Raising a lower bound a few operators at a time: 10 electrons in 7 orbitals of the molecule C=C1CN1S with its S–H10 bond stretched to 3.40 Å

The molecule C₃H₅NS (SMILES C=C1CN1S, with its heavy atoms numbered from the left), with its S–H10 bond stretched from 1.34 to 3.40 Å. Bond lengths in Å: N–S 1.71. We keep 10 electrons in 7 localized RHF/6-31G orbitals, and freeze the other 36. Filled in the mean field: 1 = σ(N–S), 2 = s(S), 3 = sp(N), 4 = σ(S–H10), 5 = p(S). Empty: 6 = σ*(S–H10), 7 = σ*(N–S).

Let a_p and b_p remove an up and a down electron from orbital p, and E_pq = a_p†a_q + b_p†b_q. Then H = Σ h_pq E_pq + ½ Σ (pq|rs) (E_pq E_rs − δ_qr E_ps) is defined by these rounded integrals, with h_pq = h_qp and (pq|rs) = (qp|rs) = (rs|pq). Any others are set to zero. That can drop small repulsion integrals, apart from their mean field, which we add to h. With that and the rounding, this H is only a model of the active space. Energies are in millihartree.
h11 = −4344, h22 = −3966, h33 = −3591, h44 = −2717, h55 = −3528, h66 = −2678, h77 = −3536, h12 = −268, h13 = −298, h14 = 64, h15 = −2, h16 = −53, h17 = −36, h23 = −3, h24 = −48, h26 = −40, h27 = 221, h34 = −293, h35 = 6, h36 = 194, h37 = −144, h45 = −1, h46 = −764, h67 = 10
(11|11) = 651, (11|22) = 360, (11|33) = 481, (11|44) = 259, (11|55) = 371, (11|66) = 273, (11|77) = 545, (22|22) = 550, (22|33) = 239, (22|44) = 316, (22|55) = 475, (22|66) = 302, (22|77) = 407, (33|33) = 681, (33|44) = 212, (33|55) = 255, (33|66) = 252, (33|77) = 431, (44|44) = 333, (44|55) = 290, (44|66) = 339, (44|77) = 270, (55|55) = 477, (55|66) = 279, (55|77) = 389, (66|66) = 362, (66|77) = 279, (77|77) = 512
(12|12) = 24, (13|13) = 34, (14|14) = 9, (15|15) = 16, (16|16) = 8, (17|17) = 143, (24|24) = 49, (25|25) = 100, (26|26) = 45, (27|27) = 59, (34|34) = 13, (36|36) = 49, (37|37) = 26, (45|45) = 14, (46|46) = 165, (47|47) = 11, (56|56) = 12, (57|57) = 22, (67|67) = 13
(11|12) = 38, (11|13) = 39, (11|14) = −13, (11|16) = 20, (11|17) = 101, (11|23) = −6, (11|27) = −74, (11|34) = 39, (11|36) = −61, (11|37) = 34, (11|46) = 100, (11|67) = 7, (22|12) = −7, (22|13) = 11, (22|14) = −12, (22|17) = −88, (22|27) = 30, (22|34) = 39, (22|36) = 15, (22|37) = 14, (22|46) = 148, (33|12) = 11, (33|13) = 33, (33|16) = 17, (33|17) = 141, (33|24) = 7, (33|26) = 7, (33|27) = −50, (33|34) = 19, (33|36) = −131, (33|37) = 19, (33|46) = 43, (44|12) = 8, (44|13) = 9, (44|16) = −7, (44|17) = −36, (44|24) = 12, (44|26) = 13, (44|27) = −6, (44|36) = 36, (44|37) = 7, (44|46) = −17, (44|67) = −6, (55|12) = 17, (55|13) = 14, (55|14) = −9, (55|17) = −68, (55|27) = −14, (55|34) = 36, (55|36) = 6, (55|37) = 14, (55|46) = 125, (66|12) = 7, (66|13) = 8, (66|16) = −6, (66|17) = −17, (66|24) = 9, (66|26) = 12, (66|27) = −9, (66|34) = −11, (66|36) = 29, (66|37) = 7, (66|46) = −45, (66|67) = −6, (77|12) = 19, (77|13) = 31, (77|14) = −9, (77|16) = 15, (77|17) = 54, (77|27) = −40, (77|34) = 36, (77|36) = −47, (77|37) = 27, (77|46) = 109
(12|17) = −10, (12|27) = −34, (12|46) = 7, (13|14) = 7, (13|17) = 12, (13|24) = 8, (13|26) = 8, (13|27) = −6, (13|37) = 24, (13|47) = −6, (13|67) = −12, (14|24) = 8, (14|26) = 8, (14|46) = −12, (14|47) = −8, (14|67) = −9, (15|25) = 17, (15|57) = −17, (16|17) = 12, (16|36) = −7, (16|37) = −6, (16|46) = 8, (16|47) = −7, (17|27) = −16, (17|34) = −6, (17|36) = −50, (17|37) = 10, (17|46) = −30, (17|67) = 7, (23|24) = 10, (23|26) = 10, (24|26) = 47, (24|47) = −8, (24|67) = −9, (25|57) = −19, (26|46) = −6, (26|47) = −8, (26|67) = −9, (27|36) = 10, (34|36) = −8, (34|46) = 45, (36|46) = −25, (45|56) = 13, (47|67) = 10

E₀ is the lowest energy of this finite-basis H for 10 electrons with total spin 0. ⟨H⟩ is linear in the moments γ_pq = ⟨E_pq⟩ and Γ(pq|rs) = ⟨E_pq E_rs⟩ − δ_qr γ_ps, the spin-free one- and two-electron reduced density matrices (RDMs). As H is real, we can take the state to be real, with γ_pq = γ_qp and Γ(pq|rs) = Γ(rs|pq) = Γ(qp|sr). Minimizing ⟨H⟩ over all values of the moments that meet a chosen set of necessary conditions is a semidefinite program, and gives a lower bound (the variational 2-RDM method, or bootstrap).

Our operators are the excitations E_pq, the triplet excitations M_pq = √6 b_p†a_q, the singlet pairs S_pq = b_q a_p + b_p a_q, the triplet pairs T_pq = √6 a_q a_p, the hole pairs S† and T†, and c_p = √2 a_p and c†. The square roots only clear fractions. Averaging a state over all directions of its spin leaves γ and Γ unchanged, so we always do so, for trial states too. Then γ and Γ determine the averages of our operators' products. Normal ordering gives
⟨E_pq†E_rs⟩ = δ_pr γ_qs + Γ(qp|rs)
⟨M_pq†M_rs⟩ = 3δ_pr γ_qs − Γ(qp|rs) − 2Γ(qs|rp)
⟨S_pq†S_rs⟩ = Γ(pr|qs) + Γ(ps|qr)
⟨T_pq†T_rs⟩ = Γ(pr|qs) − Γ(ps|qr)
For holes, add 2δ_pq w_rs + 2δ_rs w_pq − δ_ps w_rq − δ_rq w_ps to each Γ(pq|rs), where w = δ − γ.

The N-representability conditions that we impose are:
- Sum rules, two for the number of electrons and one for the total spin: Σ γ_pp = 10, Σ_r Γ(pq|rr) = 9γ_pq and Σ_r Γ(pr|rq) = −3γ_pq.
- Box bounds: 0 ≤ γ_pp ≤ 2, 0 ≤ Γ(pp|qq) ≤ 4, and any other γ is within ±1 and Γ within ±2.
- ⟨A†A⟩ ≥ 0 for each single operator A above.
- The square O†O has ⟨O†O⟩ ≥ 0 for every real combination O of the operators in a chosen basis, so that their moment matrix ⟨A†B⟩ is positive semidefinite. It has a block for each type of operator, and the constant 1 counts as type E. Complete blocks give the P (S, T), Q (S†, T†) and G (E, M) conditions.

This H is small enough to diagonalize, so we do that first. To make a trial state, we take the main kets of the exact lowest state, and optimize and round their amplitudes. This trial state, which we don't normalize, gives an upper bound. In its kets, pq creates the singlet pair a_p†b_q† + a_q†b_p†, and pp creates a_p†b_p†.
ψ = 200|11 22 33 44 55⟩ − 126|11 22 33 55 66⟩ − 33|11 22 34 55 66⟩ − 18|22 33 44 55 77⟩ − 13|11 22 44 55 66⟩ + 13|22 33 55 66 77⟩ + 12|14 22 33 55 66⟩ − 7|11 33 44 55 77⟩ + 7|17 22 36 44 55⟩ − 6|11 24 33 55 66⟩ − 5|12 33 44 55 77⟩ − 4|11 22 33 44 77⟩ − 4|11 22 44 55 77⟩ + 4|11 33 55 66 77⟩ − 4|13 22 44 55 66⟩ − 4|17 22 34 55 66⟩ − 3|11 22 33 46 55⟩ + 3|11 22 36 44 55⟩ + 3|11 26 33 44 55⟩ − 3|11 27 36 44 55⟩ − 3|11 33 44 55 66⟩ + 3|12 33 55 66 77⟩ − 3|14 22 33 55 67⟩ + 3|17 22 33 55 66⟩ − 3|17 22 44 55 66⟩ − 3|22 33 44 55 67⟩ + 2|11 22 33 66 77⟩ + 2|11 22 55 66 77⟩ + 2|11 26 33 47 55⟩ + 2|11 27 34 55 66⟩ − 2|16 22 33 44 55⟩ + 2|17 22 33 46 55⟩ + 2|22 34 55 66 77⟩ + 2|22 36 44 55 77⟩ − |11 22 33 45 66⟩ + |11 27 44 55 66⟩ + |11 34 55 66 77⟩ − |13 22 44 55 67⟩ − |22 33 44 55 66⟩ + |22 33 47 55 66⟩
Its energy is U ≈ −21230.853, and its correlation energy, counted from its first ket, is 145. The orbitals hold 1.97, 1.99, 1.95, 1.42, 2.00, 0.64 and 0.03 electrons. By the gap we mean U minus the lower bound, and by a gain or loss a rise or fall of the lower bound. We also solve with complete blocks beforehand, and use that bound and E₀ to judge our progress and decide when to stop.

We start with the operators that come nearest to annihilating ψ, those whose ⟨A†A⟩ in ψ is under 0.3 times its average over all states with this number and spin:
Block E: all but the constant, E11, E22, E33, E41, E42, E43, E44, E45, E46, E55, E61, E62, E63, E64, E65, E66, E71, E72, E73, E74, E75 and E76
Block M: all but M41, M42, M43, M45, M46, M61, M62, M63, M64, M65, M71, M72, M73, M74, M75 and M76
Block S: S17, S27, S37, S46, S47, S57, S67, S77
Block S†: all but S34†, S44†, S47†, S66†, S67† and S77†
Block T: T17, T27, T37, T46, T47, T57, T67
Block T†: all but T37†, T47† and T67†
Block c: c7
Block c†: c1†, c2†, c3†, c5†
The bound is then −24531.

At each step we look for single operators or small groups that would rule out the current minimizer, and shortlist them, mainly by cheap estimates that use ψ. We try each candidate by solving again, and keep the one that raises the bound most per operator. Those that we show or work through are picked afterwards: the winner, and a sample that favours large gains and violations. Choices are made before rounding, and ties or very near ties are broken arbitrarily. Gains, losses and computed bounds follow from the rounded gaps, so a very small gain or loss shows as zero. Moments, matrix entries, weights and other diagnostics are each rounded from unrounded values, so they can disagree in the last digits, or show as zero when small. Numbers are computed in floating point unless they are called proved. Proved bounds are rounded outwards, and the windows between them come from the printed numbers, as do percentages. By the minimizer we mean the optimal moments, taken near their analytic centre if they aren't unique.

In tables, O combines the new operators, and perhaps some already in the basis, so that its square has a negative average at the minimizer.

Steps 1 and 2, showing only what we keep:
step | gap | add | O | ⟨O†O⟩ | in ψ | gain
1 | 3300 | E71 | E71 − 0.8 E27 + 0.7 E16 | −5.5 | 1.9 | 664
2 | 2636 | E46 | E46 − 0.7 E14 − 0.7 E17 | −5.0 | 0.65 | 528

The dual solution is a certificate: it writes ⟨H⟩ as the bound plus nonnegative terms, such as weighted squares. A term's slack is its value in ψ, so the slacks add up to the gap and show where the bound, or ψ, falls short. In a tight certificate, an operator's square can therefore have a large weight only if the operator nearly annihilates ψ. A certificate's split into squares isn't unique, so squares that we quote in different places can come from different splits.

Step 3. The gap is 2108. We try 29 candidates, and show 7.
Slack in each block or other part of the certificate, leaving out any that rounds to zero: box bounds 1561, single operators 374, E 141, M 16, S 1, S† 13, T† 2.
Terms with most slack, taking at most one from each block: 165(2 + Γ(46|46)) has 189; 66Γ(33|33) has 126; the square of S33 with weight 33 has 126.
(a) The minimizer has Γ(67|67) = −2 (0.00 in ψ; coefficient 13 in ⟨H⟩, counting every term with this moment) and Γ(45|45) = −2 (0.00 in ψ; coefficient 14 in ⟨H⟩). For A = S44†, B = S55†, C = S66† and D = S77†,
⟨A†A⟩ = 4 − 4γ44 + 2Γ(44|44) = 0
⟨A†B⟩ = 2Γ(45|45) = −4, ⟨B†B⟩ = 4 − 4γ55 + 2Γ(55|55) = 0.00
⟨A†C⟩ = 2Γ(46|46) = −4, ⟨B†C⟩ = 2Γ(56|56) = −4, ⟨C†C⟩ = 4 − 4γ66 + 2Γ(66|66) = 0
⟨A†D⟩ = 2Γ(47|47) = −4, ⟨B†D⟩ = 2Γ(57|57) = −4, ⟨C†D⟩ = 2Γ(67|67) = −4, ⟨D†D⟩ = 4 − 4γ77 + 2Γ(77|77) = 0
So O = A + B + C + D has ⟨O†O⟩ = −48, against 4.2 in ψ.
Adding S44†, S66† and S77† would constrain Γ(46|46), Γ(27|27), Γ(46|66), Γ(24|24) and 15 more, whose box-bound terms have slack 189 + 114 + 111 + 99 + 552 = 1065. They gain 1203, and separately they gain 249, 370 and 238.
(b) The minimizer has γ16 = 0.99 (−0.01 in ψ; coefficient −106 in ⟨H⟩), γ77 = 1.43 (0.03 in ψ), Γ(16|61) = −1.26 (−0.63 in ψ; coefficient 8 in ⟨H⟩), γ66 = 1.34, Γ(16|77) = −0.04 and Γ(77|77) = 0.87. For O = E16 + 0.4 E77 − 0.9,
⟨O†O⟩ = [γ66 + Γ(16|61)] + 0.16[γ77 + Γ(77|77)] + 0.81 + 0.8Γ(16|77) − 1.8γ16 − 0.72γ77 = 0.08 + 0.37 + 0.81 − 0.03 − 1.78 − 1.03 = −1.58, against 0.83 in ψ.
Adding the constant gains 35.
Gains from other candidates: E64 → 343; E64 and E66 → 578; M46 → 224; M73 → 146; S66† → 370.
We keep S44†, S66† and S77†.

Step 4. The gap is 905. We try 29 candidates, and show 9.
Terms with most slack: 51(2 + Γ(17|33)) has 102; 50(2 − Γ(36|46)) has 89.
(a) The minimizer has Γ(36|46) = 2 (0.22 in ψ; coefficient −50 in ⟨H⟩), γ66 = 1.19 (0.64 in ψ), γ33 = 0.90, γ44 = 1.33, Γ(33|44) = 1.55, Γ(34|43) = −0.78 and Γ(66|66) = 0.53. For O = S34† − S66†,
⟨O†O⟩ = [2 − γ33 − γ44 + Γ(33|44) + Γ(34|43)] + [4 − 4γ66 + 2Γ(66|66)] − 4Γ(36|46) = 0.54 + 0.30 − 8.00 = −7.16, against 1.9 in ψ.
Adding S34† would constrain Γ(36|46) and γ46, whose box-bound terms have slack 89 + 78 = 167. It gains 159.
(b) The minimizer has Γ(24|67) = 2 (0.01 in ψ; coefficient −18 in ⟨H⟩) and Γ(14|67) = 2 (0.03 in ψ; coefficient −18 in ⟨H⟩). For A = M46, B = M17 and C = M27,
⟨A†A⟩ = 3γ66 − 2Γ(44|66) − Γ(46|64) = 1.60
⟨A†B⟩ = −2Γ(14|67) − Γ(17|64) = −3.99, ⟨B†B⟩ = 3γ77 − 2Γ(11|77) − Γ(17|71) = 0.45
⟨A†C⟩ = −2Γ(24|67) − Γ(27|64) = −4.08, ⟨B†C⟩ = −2Γ(12|77) − Γ(17|72) = −0.17, ⟨C†C⟩ = 3γ77 − 2Γ(22|77) − Γ(27|72) = 0.11
So O = A + 0.8B + 0.8C has ⟨O†O⟩ = −11, against 1.7 in ψ.
Adding M46 would constrain γ46, Γ(24|67), Γ(14|67) and Γ(34|66), whose box-bound terms have slack 78 + 36 + 36 + 18 = 168. It gains 177.
(c) The minimizer has Γ(17|33) = −2 (−0.01 in ψ; coefficient 282 in ⟨H⟩) and γ77 = 1.34 (0.03 in ψ). For A = T13† and B = T37†,
⟨A†A⟩ = 6 − 3γ11 − 3γ33 + Γ(11|33) − Γ(13|31) = 0.01
⟨A†B⟩ = 3γ17 + Γ(13|37) − Γ(17|33) = 2.87, ⟨B†B⟩ = 6 − 3γ33 − 3γ77 + Γ(33|77) − Γ(37|73) = 0
So O = A − B has ⟨O†O⟩ = −5.7, against 0.11 in ψ.
Adding T37† would constrain Γ(17|33), whose box-bound term has slack 102. It gains 370.
Gains from other candidates: the constant → 196; E11 → 176; E33 → 282; E33, E44 and E63 → 564; E74 → 95; M64 → 170.
We keep T37†, which puts a triplet pair into sp(N) and σ*(N–S). The new certificate has T37† in the square of T13† − 0.7 T37† − 0.38 T23† − 0.35 T17† + …, with weight 94, and its cross terms with T37† supply 132 of the coefficient 282 of Γ(17|33) in ⟨H⟩.

Step 5. The gap is 535. We try 30 candidates, and show 8.
(a) The minimizer has Γ(36|46) = 2 (0.22 in ψ; coefficient −50 in ⟨H⟩), γ44 = 1.34, γ66 = 1.25, Γ(33|66) = 1.17, Γ(36|63) = 0.05, Γ(44|66) = 1.66 and Γ(46|64) = −0.77. For O = M36 + M64,
⟨O†O⟩ = [3γ66 − 2Γ(33|66) − Γ(36|63)] + [3γ44 − 2Γ(44|66) − Γ(46|64)] − 6Γ(36|46) = 1.36 + 1.47 − 12.00 = −9.17, against 2.9 in ψ.
Adding M64 would constrain Γ(36|46), Γ(26|47), Γ(16|47) and γ46, whose box-bound terms have slack 89 + 32 + 28 + 3 = 152. It gains 169.
(b) The minimizer has Γ(16|47) = 2 (0.01 in ψ; coefficient −14 in ⟨H⟩), γ11 = 1.81, γ77 = 0.78, Γ(16|61) = −1.01 and Γ(47|74) = −0.30. For O = E47 − 0.9 E61,
⟨O†O⟩ = [γ77 + Γ(47|74)] + 0.81[γ11 + Γ(16|61)] − 1.8Γ(16|47) = 0.48 + 0.65 − 3.60 = −2.47, against 1.1 in ψ.
Adding E61 would constrain Γ(16|47) and Γ(16|37), whose box-bound terms have slack 28 + 24 = 52. It gains 68.
Gains from other candidates: E63 → 167; M43 → 42; M46 → 137; S34† → 157; S47† → 146; T47† → 153.
We keep M64, which moves an electron from σ(S–H10) to σ*(S–H10) and flips its spin.

Step 6. The gap is 366. We try 29 candidates, and show 11.
Terms with most slack: 30(2 − Γ(17|44)) has 60; the square of E36 − 0.83 E17 − 0.74 E71 + 0.58 E46 + … with weight 70 has 55; 20(2 + Γ(27|36)) has 39.
(a) The minimizer has Γ(27|44) = −2 (−0.01 in ψ; coefficient −12 in ⟨H⟩) and Γ(17|44) = 2 (0.02 in ψ; coefficient −72 in ⟨H⟩). For A = T47†, B = T14† and C = T24†,
⟨A†A⟩ = 6 − 3γ44 − 3γ77 + Γ(44|77) − Γ(47|74) = 1.02
⟨A†B⟩ = 3γ17 + Γ(14|47) − Γ(17|44) = −3.33, ⟨B†B⟩ = 6 − 3γ11 − 3γ44 + Γ(11|44) − Γ(14|41) = 0.08
⟨A†C⟩ = 3γ27 + Γ(24|47) − Γ(27|44) = 3.15, ⟨B†C⟩ = −3γ12 + Γ(12|44) − Γ(14|42) = −0.02, ⟨C†C⟩ = 6 − 3γ22 − 3γ44 + Γ(22|44) − Γ(24|42) = 0.01
So O = A + 0.8B − 0.8C has ⟨O†O⟩ = −9.3, against 1.7 in ψ.
Adding T47† would constrain Γ(17|44), Γ(24|67), Γ(14|67) and Γ(27|44), whose box-bound terms have slack 60 + 36 + 36 + 10 = 142. It gains 156.
(b) The minimizer has Γ(24|67) = 2 (0.01 in ψ; coefficient −18 in ⟨H⟩) and Γ(14|67) = 2 (0.03 in ψ; coefficient −18 in ⟨H⟩). For A = M46, B = M17 and C = M27,
⟨A†A⟩ = 3γ66 − 2Γ(44|66) − Γ(46|64) = 1.26
⟨A†B⟩ = −2Γ(14|67) − Γ(17|64) = −4.12, ⟨B†B⟩ = 3γ77 − 2Γ(11|77) − Γ(17|71) = 0.43
⟨A†C⟩ = −2Γ(24|67) − Γ(27|64) = −3.96, ⟨B†C⟩ = −2Γ(12|77) − Γ(17|72) = −0.20, ⟨C†C⟩ = 3γ77 − 2Γ(22|77) − Γ(27|72) = 0.13
So O = A + 0.8B + 0.8C has ⟨O†O⟩ = −12, against 1.7 in ψ.
Adding M46 would constrain Γ(24|67) and Γ(14|67), whose box-bound terms have slack 36 + 36 = 72. It gains 122.
Gains from other candidates: E44, E66 and E72 → 147; E66 → 89; E76 → 106; M41 → 88; M63 → 30; M73 → 62; S13 → 30; S26 → 37; S47† → 150.
We keep T47†, which puts a triplet pair into σ(S–H10) and σ*(N–S).

Step 7. The gap is 209.9. We try 24 candidates.
Slack by part: box bounds 79, E 60, M 37, S 1, S† 18, T† 15.
As a check, we then solve for each operator not yet in block E, with these gains: the constant → 4.5; E11 → 3.5; E22 → 4.0; E33 → 7.3; E41 → 4.5; E42 → 0.2; E43 → 1.2; E44 → 3.8; E45 → 0.0; E55 → 3.1; E61 → 21.4; E62 → 12.9; E63 → 63.1; E64 → 18.4; E65 → 0.1; E66 → 8.6; E72 → 54.0; E73 → 25.7; E74 → 15.7; E75 → 0.0; E76 → 6.0.
And for each not yet in block S: S11 → 1.5; S12 → 0.1; S13 → 28.2; S14 → 0.1; S15 → 0.0; S16 → 0.9; S22 → 0.1; S23 → 0.0; S24 → 9.7; S25 → 0.0; S26 → 0.1; S33 → 0.2; S34 → 0.0; S35 → 0.0; S36 → 0.6; S44 → 1.2; S45 → 0.0; S55 → 0.0; S56 → 0.0; S66 → 2.6.
The best of these is also the best of our candidates. We keep E63, which moves an electron from sp(N) to σ*(S–H10).

Step 8. The gap is 146.8. We try 24 candidates, and show 7.
Slack by part: box bounds 40, E 49, M 26, S 1, S† 18, T† 13.
(a) The minimizer has Γ(16|37) = 2 (−0.04 in ψ; coefficient −12 in ⟨H⟩). For A = S13† and B = S67†,
⟨A†A⟩ = 2 − γ11 − γ33 + Γ(11|33) + Γ(13|31) = 0.11
⟨A†B⟩ = Γ(16|37) + Γ(17|36) = 2.29, ⟨B†B⟩ = 2 − γ66 − γ77 + Γ(66|77) + Γ(67|76) = 0.87
So O = A − 0.8B has ⟨O†O⟩ = −3.0, against 0.77 in ψ.
Adding S67† gains 48.4.
(b) The minimizer has Γ(33|46) = 0.78 (0.00 in ψ; coefficient 86 in ⟨H⟩) and Γ(17|46) = 0.62 (0.05 in ψ; coefficient −60 in ⟨H⟩). For A = E46, B = E17, C = E71 and D = E33,
⟨A†A⟩ = γ66 + Γ(46|64) = 0.57
⟨A†B⟩ = Γ(17|64) = 0.039, ⟨B†B⟩ = γ77 + Γ(17|71) = 0.15
⟨A†C⟩ = Γ(17|46) = 0.62, ⟨B†C⟩ = Γ(17|17) = −0.16, ⟨C†C⟩ = γ11 + Γ(17|71) = 1.51
⟨A†D⟩ = Γ(33|46) = 0.78, ⟨B†D⟩ = Γ(17|33) = −0.28, ⟨C†D⟩ = Γ(17|33) = −0.28, ⟨D†D⟩ = γ33 + Γ(33|33) = 3.07
So O = A − 0.9B − 0.5C − 0.4D has ⟨O†O⟩ = −0.21, against 1.5 in ψ.
Adding E33 gains 8.6.
Gains from other candidates: E11 → 7.2; E64 → 37.8; M63 → 22.1; S13 → 20.0; T67† → 40.0.
We keep S67†, which puts a singlet pair into σ*(S–H10) and σ*(N–S).

If a square averages to −v at the minimizer, forcing it up to zero should raise the bound by about kv²/2, where k is its stiffness. A new operator often gains more than that, since it allows other squares too. One extra solve gives the stiffness of every square: 1/k = gᵀ(∇²Φ)⁻¹g, where g is the gradient of that average with respect to the independent moments, and Φ = −μ Σ log det is the interior-point solver's barrier, summed over the blocks and scalar inequalities, at the central path's point with μ = gap/200. These estimates can be a poor guide, so we leave them out at steps where box bounds account for much of the gap.

Step 9. The gap is 98.4. We try 30 candidates, and show 9.
Slack by part: E 41, M 24, S 1, S† 20, T† 12.
Terms with most slack: the square of E17 − 0.7 E46 − 0.59 E36 + 0.51 E71 + … with weight 72 has 36; the square of M27 + 0.89 M44 − 0.8 M34 + 0.77 M64 + … with weight 6.6 has 15.
add | lowest eigenvector of the enlarged matrix | eigenvalue −v | eigenvector's square in ψ | k | kv²/2 | gain
E11 | 0.7 E46 + 0.3 E34 − 0.3 E71 − 0.3 E11 + … | −0.20 | 0.55 | 340 | 6.8 | 8.0
E33 | 0.6 E46 − 0.4 E71 − 0.3 E33 + 0.3 E34 + … | −0.30 | 0.66 | 180 | 8.1 | 9.6
E64 | 0.6 E64 − 0.5 E17 + 0.4 E46 + 0.4 E27 + … | −0.58 | 0.14 | 78 | 13 | 24.2
E64, E66 | 0.6 E64 + 0.5 E46 − 0.4 E66 − 0.4 E17 + … | −1.0 | 0.28 | 69 | 35 | 53.4
E74 | 0.5 E16 + 0.5 E74 − 0.5 E26 − 0.4 E47 + … | −0.35 | 0.37 | 34 | 2.1 | 4.0
M46 | 0.6 M46 + 0.5 M66 − 0.3 M44 − 0.3 M64 + … | −1.2 | 0.05 | 27 | 19 | 22.0
S44, S66 | 0.7 S46 − 0.5 S66 − 0.4 S44 + 0.1 S77 + … | −0.90 | 0.10 | 37 | 15 | 18.1
S34† | 0.7 S34† + 0.4 S46† + 0.4 S44† + 0.3 S36† + … | −0.49 | 0.043 | 9.4 | 1.1 | 16.4
T67† | 0.6 T14† + 0.5 T67† − 0.4 T24† + 0.4 T47† + … | −1.1 | 1.1 | 26 | 16 | 24.6
We keep E64 and E66. To see why E46 and E64 go together, note that E46|11 22 33 55 66⟩ = E64|11 22 33 44 55⟩. These kets have amplitudes −126 and 200 in ψ, so they cancel in E46 + 0.63 E64. Its square averages to 0.050 in ψ, against 0.58 for E46 alone. The new certificate has E64 in the square of E46 + 0.72 E34 + 0.65 E64 − 0.56 E21 + …, with weight 47, and its cross terms with E64 supply 61 of the coefficient 165 of Γ(46|46) in ⟨H⟩.

Step 10. The gap is 45.0. We try 24 candidates, and show 11.
Terms with most slack: the square of E17 − 0.4 E21 + 0.33 E77 − 0.25 E13 + … with weight 204 has 9; the square of S22† + 0.49 S11† + 0.46 S46† + 0.33 S55† + … with weight 47 has 8; the square of T13† − 0.63 T26† − 0.47 T16† − 0.39 T37† + … with weight 51 has 6.
(a) The minimizer has Γ(67|67) = −1.09 (0.00 in ψ; coefficient 13 in ⟨H⟩), γ66 = 0.80, γ77 = 0.14, Γ(66|77) = 0.22 and Γ(67|76) = −0.06. For O = M67 − 0.7 M76,
⟨O†O⟩ = [3γ77 − 2Γ(66|77) − Γ(67|76)] + 0.49[3γ66 − 2Γ(66|77) − Γ(67|76)] + 4.2Γ(67|67) = 0.04 + 0.99 − 4.58 = −3.55, against 1.0 in ψ.
Adding M76 would give the enlarged matrix the lowest eigenvalue −2.5, whose eigenvector's square has stiffness 1.2, which suggests a gain of 3.8. It gains 7.1.
(b) The minimizer has Γ(14|67) = 0.37 (0.03 in ψ; coefficient −18 in ⟨H⟩) and γ66 = 0.80 (0.64 in ψ). For A = S16†, B = S14† and C = S47†,
⟨A†A⟩ = 2 − γ11 − γ66 + Γ(11|66) + Γ(16|61) = 0.07
⟨A†B⟩ = −γ46 + Γ(11|46) + Γ(14|61) = −0.07, ⟨B†B⟩ = 2 − γ11 − γ44 + Γ(11|44) + Γ(14|41) = 0.08
⟨A†C⟩ = Γ(14|67) + Γ(17|64) = 0.42, ⟨B†C⟩ = −γ17 + Γ(14|47) + Γ(17|44) = 0.25, ⟨C†C⟩ = 2 − γ44 − γ77 + Γ(44|77) + Γ(47|74) = 0.58
So O = A + 0.7B − 0.7C has ⟨O†O⟩ = −0.54, against 0.28 in ψ.
Adding S47† would give eigenvalue −0.35 and stiffness 25, so we expect 1.5. It gains 7.8.
Gains from other candidates: E33 → 1.7; E41 → 3.9; E61 → 2.7; E76 → 6.6; M43 → 1.5; S36 → 0.2; S44 → 1.7; S66 → 2.1; T67† → 5.5.
We keep S47†, which puts a singlet pair into σ(S–H10) and σ*(N–S).

Step 11. The gap is 37.2. We try 24 candidates, and show 10.
Slack by part: E 14.0, M 5.5, S† 13.3, T† 4.4.
(a) The minimizer has Γ(67|67) = −1.04 (0.00 in ψ; coefficient 13 in ⟨H⟩), Γ(66|66) = 0.65 and Γ(77|77) = 0.08. For O = S77 + 0.8 S66,
⟨O†O⟩ = 2Γ(77|77) + 1.28Γ(66|66) + 3.2Γ(67|67) = 0.16 + 0.83 − 3.33 = −2.34, against 0.87 in ψ.
Adding S66 would give eigenvalue −1.4 and stiffness 1.9, so we expect 1.9. It gains 1.4.
(b) The minimizer has γ66 = 0.74, γ77 = 0.11, Γ(66|77) = 0.17 and Γ(67|76) = −0.06. For O = M67 − 0.7 M76,
⟨O†O⟩ = [3γ77 − 2Γ(66|77) − Γ(67|76)] + 0.49[3γ66 − 2Γ(66|77) − Γ(67|76)] + 4.2Γ(67|67) = 0.05 + 0.95 − 4.37 = −3.37, against 1.0 in ψ.
Adding M76 would give eigenvalue −2.3 and stiffness 0.90, so we expect 2.4. It gains 3.4.
(c) The minimizer has Γ(17|34) = 0.19 (0.04 in ψ; coefficient −12 in ⟨H⟩) and Γ(17|36) = 0.24 (0.10 in ψ; coefficient −100 in ⟨H⟩). For A = E17, B = E43, C = E63 and D = E71,
⟨A†A⟩ = γ77 + Γ(17|71) = 0.085
⟨A†B⟩ = Γ(17|34) = 0.194, ⟨B†B⟩ = γ33 + Γ(34|43) = 0.66
⟨A†C⟩ = Γ(17|36) = 0.240, ⟨B†C⟩ = Γ(34|63) = −0.03, ⟨C†C⟩ = γ33 + Γ(36|63) = 1.31
⟨A†D⟩ = Γ(17|17) = −0.24, ⟨B†D⟩ = Γ(17|43) = −0.02, ⟨C†D⟩ = Γ(17|63) = −0.02, ⟨D†D⟩ = γ11 + Γ(17|71) = 1.89
So O = A − 0.3B − 0.2C + 0.1D has ⟨O†O⟩ = −0.046, against 0.061 in ψ.
Adding E43 would give eigenvalue −0.10 and stiffness 590, so we expect 3.0. It gains 7.6.
Gains from other candidates: E33 → 0.5; E41 → 0.7; E62 → 0.3; E72 → 2.0; M61 → 0.6; S34† → 3.3; T67† → 4.0.
We keep E43, which moves an electron from sp(N) to σ(S–H10). The new certificate has E43 in the square of E17 − 0.52 E46 − 0.37 E64 + 0.21 E66 − 0.21 E43 + …, with weight 119, and its cross terms with E43 supply −10 of the coefficient −22 of Γ(34|66) in ⟨H⟩.

Step 12. The gap is 29.55. We try 24 candidates, and show 7.
Terms with most slack: the square of S22† + 0.57 S11† + 0.43 S33† + 0.34 S55† + … with weight 52 has 8; the square of E17 − 0.4 E21 − 0.33 E27 + 0.31 E77 + … with weight 222 has 6; the square of M67 − 0.91 M47 − 0.41 M26 − 0.37 M16 + … with weight 25 has 2.4.
(a) The minimizer has Γ(67|67) = −1.24 (0.00 in ψ; coefficient 13 in ⟨H⟩), γ66 = 0.68, γ77 = 0.10, Γ(66|77) = 0.16 and Γ(67|76) = −0.05. For O = M67 − 0.8 M76,
⟨O†O⟩ = [3γ77 − 2Γ(66|77) − Γ(67|76)] + 0.64[3γ66 − 2Γ(66|77) − Γ(67|76)] + 4.8Γ(67|67) = 0.03 + 1.13 − 5.95 = −4.79, against 1.3 in ψ.
Adding M76 would give eigenvalue −2.9 and stiffness 0.62, so we expect 2.6. It gains 3.39.
(b) The minimizer has Γ(66|66) = 0.60 and Γ(77|77) = 0.06. For O = S77 + 0.8 S66,
⟨O†O⟩ = 2Γ(77|77) + 1.28Γ(66|66) + 3.2Γ(67|67) = 0.12 + 0.77 − 3.97 = −3.08, against 0.87 in ψ.
Adding S66 would give eigenvalue −1.9 and stiffness 1.3, so we expect 2.3. It gains 1.93.
(c) The minimizer has Γ(44|77) = 0.16 (0.04 in ψ) and Γ(66|77) = 0.16 (0.03 in ψ). For A = M47, B = M67, C = M31 and D = M41,
⟨A†A⟩ = 3γ77 − 2Γ(44|77) − Γ(47|74) = 0.048
⟨A†B⟩ = −2Γ(46|77) − Γ(47|76) = 0.045, ⟨B†B⟩ = 3γ77 − 2Γ(66|77) − Γ(67|76) = 0.055
⟨A†C⟩ = −Γ(13|47) − 2Γ(17|43) = 0.011, ⟨B†C⟩ = −Γ(13|67) − 2Γ(17|63) = 0.021, ⟨C†C⟩ = 3γ11 − 2Γ(11|33) − Γ(13|31) = 0.27
⟨A†D⟩ = 3γ17 − Γ(14|47) − 2Γ(17|44) = −0.212, ⟨B†D⟩ = −Γ(14|67) − 2Γ(17|64) = 0.05, ⟨C†D⟩ = −2Γ(11|34) − Γ(13|41) = −0.38, ⟨D†D⟩ = 3γ11 − 2Γ(11|44) − Γ(14|41) = 1.51
So O = A − 0.7B + 0.3C + 0.2D has ⟨O†O⟩ = −0.050, against 0.073 in ψ.
Adding M41 would give eigenvalue −0.085 and stiffness 200, so we expect 0.72. It gains 1.85.
Gains from other candidates: E76 → 3.11; S44 → 1.52; S34† → 2.16; T67† → 2.41.
We keep M76, which moves an electron from σ*(S–H10) to σ*(N–S) and flips its spin.

Steps 13 to 19, showing only what we keep:
step | gap | add | O | ⟨O†O⟩ | in ψ | gain
13 | 26.16 | E11, E44 | E27 − 0.9 E77 − 0.7 E11 + 0.7 E44 + 0.6 E66 | −0.14 | 0.044 | 11.15
14 | 15.01 | E72 | E27 + 0.3 E46 + 0.2 E64 + 0.1 E43 + 0.07 E72 − 0.05 E71 | −0.0059 | 0.0083 | 2.07
15 | 12.94 | E55 | E17 + 0.5 E11 − 0.5 E46 − 0.5 E55 − 0.4 E64 + 0.13 E71 | −0.013 | 0.025 | 1.55
16 | 11.39 | S34† | S34† − 0.2 S66† | −0.026 | 0.0065 | 1.26
17 | 10.13 | E61 | E27 + 0.7 E37 + 0.5 E17 + 0.08 E61 + 0.04 E72 | −0.0035 | 0.0070 | 1.14
18 | 8.99 | E33 | E17 + 0.36 E33 − 0.35 E55 − 0.2 E36 + 0.12 E71 − 0.1 E63 | −0.0026 | 0.0050 | 0.99
19 | 8.00 | M71 | M17 + 0.3 M47 − 0.1 M71 − 0.06 M76 | −0.012 | 0.017 | 0.73

With 23 operators added, the bound is −21238.12 and the gap is 7.27. We stop here to keep the program small.

To judge what completing one block would gain, we can add up kv²/2 over the negative eigenvectors that it would have at the last minimizer:
block | lowest eigenvalue | Σ kv²/2 | gain
E | −0.021 | 0.66 | 2.08
M | −0.048 | 0.28 | 1.14
S | −0.22 | 1.0 | 1.60
T | 0.018 | 0 | 0.00
T† | −0.012 | 0.18 | 0.35
Completing every block, which gives all of P, Q and G, would leave a gap of 3.85. Adding the T1 and T2 conditions as well, ⟨O†O + OO†⟩ ≥ 0 for every cubic O, would leave 1.448.

To see which of the first 18 choices still matter, we take each out of the final basis in turn:
operators | gain when added | loss if removed now
E71 | 664 | 16.65
E46 | 528 | 23.7
S44†, S66†, S77† | 1203 | 431
T37† | 370 | 0.79
M64 | 169 | 0.24
T47† | 156 | 0.79
E63 | 63.1 | 14.33
S67† | 48.4 | 3.34
E64, E66 | 53.4 | 31.8
S47† | 7.8 | 0.77
E43 | 7.6 | 1.12
M76 | 3.39 | 2.73
E11, E44 | 11.15 | 10.56
E72 | 2.07 | 2.42
E55 | 1.55 | 1.38
S34† | 1.26 | 1.09
E61 | 1.14 | 1.28
E33 | 0.99 | 0.92

The sum-of-squares certificate for the conditions that we chose, rounded to rational numbers and verified in exact arithmetic, proves E₀ ≥ −21238.13. These are some of its main squares:
weight | operator | slack
359 | E17 + 0.2 E33 − 0.19 E36 + 0.18 E37 + … | 0.6
144 | S22† + 0.18 S55† + 0.16 S46† + 0.15 S11† + … | 0.5
114 | E27 + 0.26 E36 − 0.24 E11 + 0.22 E34 + … | 0.3
72 | E46 − 0.73 E66 + 0.69 E77 + 0.66 E64 + … | 0.6
65 | M17 − 0.39 M22 + 0.38 M27 − 0.37 M11 + … | 0.4
41 | M77 + 0.87 M22 − 0.67 M21 + 0.63 M11 + … | 0.2
Since E17 puts an electron into the nearly full σ(N–S), it nearly annihilates ψ, and its square averages to only 0.031 there.
Since S22† puts an electron into the nearly full s(S), it nearly annihilates ψ, and its square averages to only 0.0051 there.

With the trial state, we have proved −21238.13 ≤ E₀ ≤ −21230.85, a window of 7.28, or 5.0% of ψ's correlation energy. Our earlier diagonalization gave E₀ ≈ −21232.24, so the lower bound is off by 5.89 and the upper by 1.39.